TM gap above band 3 of a centred rectangular photonic crystal of round rods, with plane group c2mm

Light in the plane of an infinite crystal obeys −∇²E = (2πν)² εE, for the field perpendicular to the plane, where ν is 1 over the vacuum wavelength. The cell is spanned by perpendicular vectors of lengths 1 and 1.25, with the extra translation (1/2, 1/2). With centres in fractional coordinates, ε = 16 in a disc of radius 0.22 centred at (0, 0); and ε = 1 elsewhere. Bound max ν₃(k) and min ν₄(k) over the Brillouin zone.

Bounds, including that on |k|, are rounded outwards (lower ones down, upper ones up). So are the percentages that bound gap/midgap, which come from the printed bounds on ν.

Wave vectors are listed in the reciprocal basis, so exp(2πi G·r) is periodic for integers G = (h, j) with h + j even, and |G|² = h² + 0.64j². The discs fill f = 2×π×0.22²/1.25 ≈ 0.24328 of the cell. So ε has mean 4.649 and Fourier coefficients 15 × f F S, where F = 2J₁(x)/x at x = 2π|G| × radius, and S is the mean of exp(−2πi G·r) over the centres. These are the first few, with each entry calculated from unrounded values:

G | G² | x | F | S | coefficient
(1, 1) | 1.64 | 1.77 | 0.656 | 1 | 2.395
(0, 2) | 2.56 | 2.21 | 0.501 | 1 | 1.829
(2, 0) | 4 | 2.76 | 0.305 | 1 | 1.112
(2, 2) | 6.56 | 3.54 | 0.068 | 1 | 0.248
(1, 3) | 6.76 | 3.59 | 0.055 | 1 | 0.199
(3, 1) | 9.64 | 4.29 | −0.079 | 1 | −0.288
(0, 4) | 10.24 | 4.42 | −0.095 | 1 | −0.346

Write [g] for a function's matrix in the kept plane waves. Ritz's method, with [ε], gives upper bounds. By Cauchy–Schwarz, multiplication by a positive g is at least the operator that is [1/g]⁻¹ on those waves and 0 on the rest. Apply that to g = c − ε, with a constant c > 16. The omitted waves then decouple and see ε = c. So replacing [ε] by c − [1/g]⁻¹ gives lower bounds, so long as each omitted wave has |k + G|² ≥ cν².

Symmetry and time reversal leave 1/4 of the zone, a quadrilateral with corners Γ = (0, 0), (0, 1), (41/50, 0) and (9/50, 1). There |k| ≤ 0.820, so c = (least omitted |G| − 0.820)²/0.71², rounded down, serves up to ν = 0.71. Where a coarse search puts the edges:

waves | next G² | c | ν₃ at Γ | ν₄ at Γ | time
17 | 9.64 | 10.3 | ≤ 0.478, no lower bound | ≤ 0.635, no lower bound | 4 ms
41 | 23.04 | 31.4 | [0.458, 0.473] | [0.598, 0.610] | 9 ms
131 | 66.56 | 106 | [0.4696, 0.4712] | [0.6072, 0.6087] | 46 ms
349 | 179.84 | 314 | [0.47069, 0.47101] | [0.60819, 0.60846] | 0.3 s

With 349 waves, the symmetry points and corners have:

k | vacuum ν² | ν₃ | ν₄
Γ | 0, 41/25 (×4) | [0.470, 0.472] | [0.608, 0.609]
(1/2, 1/2) | 0.41 (×2), 1.69 (×2) | [0.469, 0.470] | [0.656, 0.657]
(0, 1) | 16/25 (×2), 1 (×2) | [0.432, 0.434] | [0.635, 0.636]
(41/50, 0) | 0.67 (×3), 1.39 | [0.423, 0.424] | [0.644, 0.646]

The quadratic form is convex in k. So on a triangle, the top Ritz value in the centre's three lowest states is greatest at a corner, and bounds ν₃ from above. Five triangles give ν₃ ≤ 0.5176:

corners | its ν there
Γ, (0, 1), (9/100, 1/2) | 0.5053, 0.4456, 0.4543
Γ, (41/100, 0), (1/2, 1/2) | 0.5055, 0.4574, 0.4867
Γ, (1/2, 1/2), (9/50, 1) | 0.5176, 0.4878, 0.4519
(9/100, 1/2), (0, 1), (9/50, 1) | 0.4640, 0.4391, 0.4298
(41/100, 0), (41/50, 0), (1/2, 1/2) | 0.4550, 0.4375, 0.4997

For ν₄, take the lower-bound form, replace it by its tangent in k at the centre, and add a large penalty, of rank three, on its own three lowest states there. The least eigenvalue is then at most ν₄², and concave in k, so it's least at a corner. Five triangles give ν₄ ≥ 0.5277, as the worst cell keeps the better bound that the same test gave on a larger cell, from which it was cut:

corners | its ν there | bound kept from a larger cell
Γ, (0, 1), (9/100, 1/2) | 0.5378, 0.5828, 0.6560 | –
Γ, (1/2, 1/2), (9/100, 1/2) | 0.5589, 0.6356, 0.6490 | –
Γ, (41/50, 0), (1/2, 1/2) | 0.5133, 0.6080, 0.6352 | 0.5277 on Γ, (41/50, 0), (9/50, 1)
(9/100, 1/2), (0, 1), (9/50, 1) | 0.6381, 0.6257, 0.6357 | –
(9/100, 1/2), (1/2, 1/2), (9/50, 1) | 0.6433, 0.6341, 0.6238 | –

Now bisect the worst cell repeatedly, each half keeping its parent's bound if that is better.

triangles | max ν₃ ≤ | min ν₄ ≥ | gap/midgap ≥ | time
2 + 2 | 0.5222 | 0.4747 | not proved | 0.1 s
5 + 5 | 0.5176 | 0.5277 | 1.9% | 0.4 s
20 + 20 | 0.4791 | 0.6041 | 23.0% | 1.8 s
80 + 80 | 0.4711 | 0.6081 | 25.3% | 8.0 s

So 0.4711 < ν < 0.6081 has no TM mode. Conversely ν₃ ≥ 0.47069 at Γ and ν₄ ≤ 0.60846 there too, which encloses both edges and limits the ratio to 25.6%. Before rounding, the cutoff's uncertainty in those two levels makes up 95% of the enclosures' combined width. Those two Ritz states hold 97% and 70% of their electric energy where ε = 16.

With 143 waves and other sizes:

radius | max ν₃ | min ν₄
0.19 | [0.525, 0.530] | [0.640, 0.642]
0.21 | [0.485, 0.489] | [0.619, 0.622]
0.23 | [0.453, 0.457] | [0.591, 0.594]
0.25 | [0.428, 0.431] | [0.553, 0.558]

Raising ε anywhere lowers every frequency, so 0.53 < ν < 0.553 stays free of TM modes even if each radius errs independently by up to 0.03.